What does it cost to align the spins of Au¹¹⁺?

The gold ion Au¹¹⁺ has 68 electrons and a fixed nucleus, with H = Σᵢ(−½∇ᵢ² − 79/rᵢ) + W (continuum, nonrelativistic, atomic units), where W sums 1/rᵢⱼ over 2278 pairs. Bound the lowest energy E(S) at total spin S = 0, 5, 10, 15, 20, 26, 29, 33 and 34, and compare it with the ground state's, E₀.

Bounds, including those on the percentage cost of full polarization, are rounded outwards (lower ones down, upper ones up). Gaps and percentages come from the printed numbers.

The Hartree–Fock determinant [Xe] 4f¹⁴ ¹S gives E₀ ≤ −17832. A multiplet of spin S or more has a component with 34 + S electrons up and 34 − S down, which fill levels separately. Without W, shell n holds n² of each at −3120.5/n²:

S | up, by shell | down, by shell | Σ 1/(2n²) | E(S) ≥
0 | 1 + 4 + 9 + 16 + 4 | 1 + 4 + 9 + 16 + 4 | 104/25 | −25963
5 | 1 + 4 + 9 + 16 + 9 | 1 + 4 + 9 + 15 | 3319/800 | −25893
10 | 1 + 4 + 9 + 16 + 14 | 1 + 4 + 9 + 10 | 1637/400 | −25542
15 | 1 + 4 + 9 + 16 + 19 | 1 + 4 + 9 + 5 | 3229/800 | −25191
20 | 1 + 4 + 9 + 16 + 24 | 1 + 4 + 9 | 199/50 | −24840
26 | 1 + 4 + 9 + 16 + 25 + 5 | 1 + 4 + 3 | 269/72 | −23318
29 | 1 + 4 + 9 + 16 + 25 + 8 | 1 + 4 | 65/18 | −22537
33 | 1 + 4 + 9 + 16 + 25 + 12 | 1 | 19/6 | −19764
34 | 1 + 4 + 9 + 16 + 25 + 13 | 0 | 193/72 | −16730

This already excludes S = 34 for the ground state. Smearing the 68 electrons to Gaussians of width s lowers their repulsion, and their difference from a screening charge (charges q shaped like exp(−r²/a²)) has a positive Coulomb energy. Dropping that square gives Onsager's inequality W ≥ Σᵢu(rᵢ) − D, with u(r) = maxₛ[Σq erf(r/√(a² + s²))/r − 1/(√(2π)s)] and D = ΣΣqq′/√(π(a² + a′²)). That leaves independent electrons, whose lowest levels we add up. In −½∇² − 79/r + u with no condition on the spin, (q, a) = (3.5, 0.026), (13.7, 0.094), (28.1, 0.28), (22.3, 0.62) gives D ≤ 6580.72 and, per electron, the lower bounds 1s² −2719.23, 2s² −464.58, 2p⁶ −448.59, 3s² −116.20, 3p⁶ −108.32, 3d¹⁰ −93.19, 4s² −31.42, 4p⁶ −27.93, 4d¹⁰ −21.38, 4f¹⁴ −12.50, 5s² −10.88, 5p⁶ −9.62, so E₀ ≥ −11572.08 − 6580.72 ≥ −18153.

Refitting the screening for each S, and taking a determinant of that spin, brackets each excitation energy:

S | determinant | E(S) ≤ | E(S) ≥ | E(S) − E₀
0 | [Xe] 4f¹⁴ | −17832 | −18153 | 0 to 321
5 | [Kr] 4d¹⁰ 4f¹³ 5s 5p³ 5d⁵ | −17819 | −18138 | 0 to 334
10 | [Kr] 4d¹⁰ 4f⁸ 5s 5p³ 5d⁵ 5f⁴ 6s | −17779 | −18090 | 0 to 374
15 | [Kr] 4d⁶ 4f⁷ 5s 5p³ 5d⁵ 5f⁷ 6s 6p² | −17691 | −17991 | 0 to 462
20 | [Ar] 3d¹⁰ 4s 4p³ 4d⁵ 4f⁷ 5s 5p³ 5d⁵ 5f⁷ 6s 6p³ 6d⁴ | −17545 | −17830 | 2 to 608
26 | [Ne] 3s² 3p⁵ 3d⁵ 4s 4p³ 4d⁵ 4f⁷ 5s 5p³ 5d⁵ 5f⁷ 5g⁶ 6s 6p³ 6d⁴ | −16889 | −17142 | 690 to 1264
29 | [Ne] 3s 3p³ 3d⁵ 4s 4p³ 4d⁵ 4f⁷ 5s 5p³ 5d⁵ 5f⁷ 5g⁹ 6s 6p³ 6d⁴ | −16493 | −16727 | 1105 to 1660
33 | 1s² 2s 2p³ 3s 3p³ 3d⁵ 4s 4p³ 4d⁵ 4f⁷ 5s 5p³ 5d⁵ 5f⁷ 5g⁹ 6s 6p³ 6d⁵ 6f³ | −14486 | −14667 | 3165 to 3667
34 | 1s 2s 2p³ 3s 3p³ 3d⁵ 4s 4p³ 4d⁵ 4f⁷ 5s 5p³ 5d⁵ 5f⁷ 5g⁹ 6s 6p³ 6d⁵ 6f⁴ | −11678 | −11828 | 6004 to 6475

Here are the certificates for four of these rows. For S = 15, (q, a) = (3.5, 0.026), (13.8, 0.095), (25.8, 0.27), (24.2, 0.81) and D ≤ 5997.39 (the unrounded sum of self-energies near 188, 800, 984, 288 and cross terms near 553, 376, 118, 1404, 462, 825). For S = 20, (q, a) = (3.2, 0.025), (12.2, 0.088), (24.4, 0.24), (27.3, 0.86) and D ≤ 5725.35 (the unrounded sum of self-energies near 163, 675, 990, 346 and cross terms near 482, 365, 115, 1314, 435, 842). For S = 29, (q, a) = (2.7, 0.023), (10.1, 0.077), (20, 0.26), (34.1, 0.77) and D ≤ 4912.08 (the unrounded sum of self-energies near 126, 529, 614, 602 and cross terms near 383, 233, 135, 841, 502, 947). For S = 34, (q, a) = (3.3, 0.04), (12.3, 0.14), (26.4, 0.4), (25.6, 0.97) and D ≤ 4115.62 (the unrounded sum of self-energies near 109, 431, 695, 270 and cross terms near 315, 245, 98.2, 865, 363, 727). Lower bounds on the filled levels:

subshell | S = 15 | S = 20 | S = 29 | S = 34
1s | 1↑ 1↓ −2731.94 | 1↑ 1↓ −2738.45 | 1↑ 1↓ −2774.03 | 1↑ −2861.13
2s | 1↑ 1↓ −476.68 | 1↑ 1↓ −482.61 | 1↑ 1↓ −514.18 | 1↑ −557.99
2p | 3↑ 3↓ −460.82 | 3↑ 3↓ −466.85 | 3↑ 3↓ −499.51 | 3↑ −549.83
3s | 1↑ 1↓ −127.36 | 1↑ 1↓ −132.75 | 1↑ −152.51 | 1↑ −170.19
3p | 3↑ 3↓ −119.56 | 3↑ 3↓ −125.01 | 3↑ −145.81 | 3↑ −165.33
3d | 5↑ 5↓ −104.60 | 5↑ 5↓ −110.16 | 5↑ −133.62 | 5↑ −155.77
4s | 1↑ 1↓ −39.65 | 1↑ −43.91 | 1↑ −51.59 | 1↑ −58.59
4p | 3↑ 3↓ −36.15 | 3↑ −40.41 | 3↑ −48.35 | 3↑ −55.87
4d | 5↑ 1↓ −29.61 | 5↑ −33.91 | 5↑ −42.47 | 5↑ −50.54
4f | 7↑ −20.93 | 7↑ −25.35 | 7↑ −35.04 | 7↑ −42.87
5s | 1↑ −14.30 | 1↑ −16.36 | 1↑ −18.50 | 1↑ −21.19
5p | 3↑ −12.84 | 3↑ −14.83 | 3↑ −16.97 | 3↑ −19.76
5d | 5↑ −10.24 | 5↑ −12.08 | 5↑ −14.21 | 5↑ −16.99
5f | 7↑ −7.08 | 7↑ −8.69 | 7↑ −10.69 | 7↑ −13.09
5g | empty | empty | 9↑ −6.57 | 9↑ −8.28
6s | 1↑ −6.62 | 1↑ −7.33 | 1↑ −7.95 | 1↑ −8.73
6p | 2↑ −6.04 | 3↑ −6.70 | 3↑ −7.31 | 3↑ −8.07
6d | empty | 4↑ −5.60 | 4↑ −6.19 | 5↑ −6.84
6f | empty | empty | empty | 4↑ −5.23

So E(15) ≥ −11992.89 − 5997.39 ≥ −17991, E(20) ≥ −12104.43 − 5725.35 ≥ −17830, E(29) ≥ −11814.85 − 4912.08 ≥ −16727 and E(34) ≥ −7712.26 − 4115.62 ≥ −11828. As −17830 > −17832, every ground state of Au¹¹⁺ has S ≤ 19. S = 15 is not excluded: its determinant is 141 above the best one, but its gap is 300. Between neighbouring rows the bounds prove E(20) < E(26), E(26) < E(29), E(29) < E(33) and E(33) < E(34).

Each gap, split by evaluating the steps in the determinant, against its exchange energy X (uncertified):

S | gap | smearing loss | dropped square | the rest | X | gap/X
0 | 321 | 139 | 179 | 3 | 332 | 0.97
5 | 319 | 138 | 177 | 4 | 331 | 0.96
10 | 311 | 135 | 172 | 4 | 327 | 0.95
15 | 300 | 130 | 167 | 3 | 323 | 0.93
20 | 285 | 122 | 160 | 3 | 321 | 0.89
26 | 253 | 107 | 144 | 2 | 306 | 0.83
29 | 234 | 97 | 134 | 3 | 305 | 0.77
33 | 181 | 72 | 107 | 2 | 281 | 0.64
34 | 150 | 55 | 93 | 2 | 262 | 0.57

From S = 0 to 34 the antiparallel pairs, which no Fermi hole keeps apart, go from 1156 to 0, and the smearing loss from 42% to 21% of X. Full polarization costs between 33.6% and 35.7% of the total binding energy.